Bounds from closed walks for the Hubbard model on the stacked honeycomb lattice at n = 1

Spin-½ electrons move on an infinite three-dimensional lattice with sites A and B in each cell. Each cell's bonds, with the far end's cell offset in brackets, are of two types:
  α: A–B, B–A(1,0,0), B–A(0,1,0), with t = 1
  β (between layers): A–A(0,0,1), B–B(0,0,1), with t = 0.5
Each site has five bonds.

  H = −Σ_bonds t T_ij + Σ_sites U d_i,

with T_ij = Σ_σ (c†_iσ c_jσ + h.c.), n_i = n_i↑ + n_i↓ and d_i = n_i↑ n_i↓. Here U = 10. There is n = 1 electron per site, and e is the ground-state energy per site. What do closed walks prove about e and ⟨d⟩?

Bounds are rounded outwards (lower ones down, upper ones up), and a tiny safety margin can shift even round values. Gaps come from the printed bounds.

The Langer–Mattis bound. The lattice is bipartite, so averaging over particle–hole conjugation makes every ⟨n_iσ⟩ = ½. Then b_iσ = (2n_i,−σ − 1)c_iσ has {b, b†} = 1 and ⟨{c, b†}⟩ = 0, so c and b obey Pauli's principle as two orbitals would. Since d = (c†b + b†c)/4 + n_σ/2, H is quadratic in them apart from U/4 per site, and a level ε of the hopping matrix gives the block [[ε, 1.25], [1.25, 0]] for each spin. Filling the negative levels gives
  e ≥ 2.5 − avg √(ε² + 6.25),
where avg is the mean over that matrix's spectrum. The Fermi sea in a staggered magnetic field ±Δ has ⟨d_i⟩ = ¼ − m_i², m_i being its staggered shift of ⟨n_i↑⟩. With |U|m² ≥ 2Δm − Δ²/|U|,
  e ≤ 2.5 + Δ²/10 − avg √(ε² + Δ²).

At wave vector k the levels solve ε² + (2 cos k₃)ε − 2.5 − 2 cos k₁ − 2 cos k₂ − 2 cos(k₁ − k₂) + 0.5 cos 2k₃ = 0. Let w count the walks of j steps to each site, weighted by the product of their t. Then Σw², averaged over the start, is M_2j = avg ε^2j.
  From A (and likewise B), by j:
    1: 1 on B(−1,0,0), B(0,−1,0), B; 0.5 on A(0,0,−1), A(0,0,1). Σw² = 3.5.
    2: 3.5 on A; 1 on B(−1,0,−1), A(−1,0,0), B(−1,0,1), A(−1,1,0), B(0,−1,−1), A(0,−1,0), B(0,−1,1), B(0,0,−1), B(0,0,1), A(0,1,0), A(1,−1,0), A(1,0,0); 0.25 on A(0,0,−2), A(0,0,2). Σw² = 24.375.
    3: 6.5 on 3 sites; 4.875 on A(0,0,−1), A(0,0,1); 2 on 3 sites; 1.5 on 12 sites; 1 on 6 sites; 0.75 on 6 sites; 0.125 on A(0,0,−3), A(0,0,3). Σw² = 222.6875.
    4: 24.375 on A; 11.5 on 6 sites; 11 on 6 sites; 4.75 on A(0,0,−2), A(0,0,2); 4 on 6 sites; 2 on 18 sites; 1.5 on 12 sites; 1 on 6 sites; 0.5 on 6 sites; 0.0625 on A(0,0,−4), A(0,0,4). Σw² ≈ 2361.3.
    5: 57.875 on 3 sites; 49.0625 on A(0,0,−1), A(0,0,1); 28 on 3 sites; 23.75 on 12 sites; 16 on 6 sites; 13.75 on 6 sites; 5 on 18 sites; 3.90625 on A(0,0,−3), A(0,0,3); 3 on 6 sites; 2.5 on 24 sites; 2 on 3 sites; 1.25 on 12 sites; 1 on 6 sites; 0.3125 on 6 sites; 0.03125 on A(0,0,−5), A(0,0,5). Σw² ≈ 27376.
Carried on to j = 6, this gives M_2 = 3.5, M_4 = 24.375, M_6 = 222.6875, M_8 ≈ 2361.3, M_10 ≈ 27376 and M_12 ≈ 336270. Numbers marked ≈ are rounded from exact fractions, which the later steps use.

In x = ε², the square root has negative even derivatives and positive odd ones. So Gauss's quadrature overestimates its mean, and Radau's, with an extra node at x = 0, underestimates it.
  One Gauss node, at M_2: e ≥ 2.5 − √(3.5 + 6.25) ≥ −0.6225.
  One Radau node, at M_4/M_2 = 195/28 with weight M_2²/M_4 = 98/195, and Δ = 4.7: 2.5 + 2.209 − (97/195) × 4.7 − (98/195)√(195/28 + 22.09) gives e ≤ −0.3378.
More nodes are zeros of the orthogonal polynomials P_(j+1) = εP_j − a_j P_(j−1), with a_j = 3.5, 97/28, 11857/2716, ≈3.9803, ≈3.7957, ≈4.2409. An equation with ≈ has rounded coefficients, and the nodes solve the exact one. Each sum is of weight × square root, and its bound is certified from unrounded values.
  Gauss, to M_6: 776x² − 8792x + 11857 = 0 at 1.56470 and 9.76519; 0.76400 × 2.79548 + 0.23600 × 4.00190 ≈ 3.08020, so e ≥ −0.5802.
  Radau, to M_8, Δ = 4.7: x² − 15.31x + 42.999 ≈ 0 at 3.70529 and 11.60489; 0.32067 × 4.70000 + 0.55490 × 5.07891 + 0.12443 × 5.80473 ≈ 5.04772, so e ≤ −0.3387.
  Gauss, to M_10: x³ − 19.106x² + 86.004x − 57.997 ≈ 0 at 0.81593, 5.60245 and 12.68750; 0.55332 × 2.65818 + 0.36962 × 3.44274 + 0.07706 × 4.35172 ≈ 3.07867, so e ≥ −0.5787.
  Radau, to M_12, Δ = 4.7: x³ − 23.347x² + 150.93x − 240.35 ≈ 0 at 2.37818, 7.50869 and 13.45993; 0.24329 × 4.70000 + 0.48302 × 4.94653 + 0.22390 × 5.44047 + 0.04979 × 5.96238 ≈ 5.04772, so e ≤ −0.3387.
Walks of 16 steps give −0.5787 ≤ e ≤ −0.3387, and of 24 or 32 steps give −0.5786 ≤ e ≤ −0.3387, in <0.1 s. By Radau's rule the lower formula is at most −0.5785.

Anderson's bound instead spreads one cell of H − μN over equivalent terms of an operator h on the sites B000 A001 B001 B002 A011 A101, numbered from 1, and takes its lowest level over all particle numbers. Sites are named by position, so B100 is site B of cell (1,0,0). The best weights, at μ = 5, round to
  h = −3(T_23 + T_35 + T_36)/3 − (T_13 + T_34)/2 + 2.8(d_2 + d_5 + d_6)/3 + 17.2 d_3 − 1.4(n_2 + n_5 + n_6)/3 − 8.6 n_3.
With 0, 1, 2, … electrons the lowest levels are about 0.00, −9.01, −10.41, −10.79, −11.146, −11.180, −11.180, −11.180, −11.146, −10.79, −10.41, −9.01, 0.00. The proved minimum gives e ≥ [−11.1799 + 5 × 2]/2 ≥ −0.5900.
Below, U varies, and the best bounds' gap is relative to |upper bound|.
U | Langer–Mattis | cluster | upper bound | gap
2.5 | −1.1532 | −1.3475 | −0.9990 | 15%
5 | −0.8813 | −1.0001 | −0.6246 | 41%
10 | −0.5786 | −0.5900 | −0.3387 | 71%
20 | −0.3292 | −0.2771 | −0.1734 | 60%
40 | −0.1721 | −0.1257 | −0.0873 | 44%
The cluster is better at U = 20 and 40. At large U the two formulas tend to −7/|U| and −3.5/|U|.

Thus, at U = 10, −0.5786 ≤ e ≤ −0.3387. The lower bound comes from walks of 32 steps, by a separate certificate that is not shown. Since e is concave in U with slope ⟨d⟩, the chord to U = 40 gives ⟨d⟩ ≥ (−0.1257 + 0.3387)/30 ≥ 0.007, and that to U = 5 gives ⟨d⟩ ≤ (−0.3387 + 0.8813)/5 ≤ 0.109. Uncertified, the lower formula's slope is 0.042, and a mean-field state with about the energy of the upper bound has 0.032.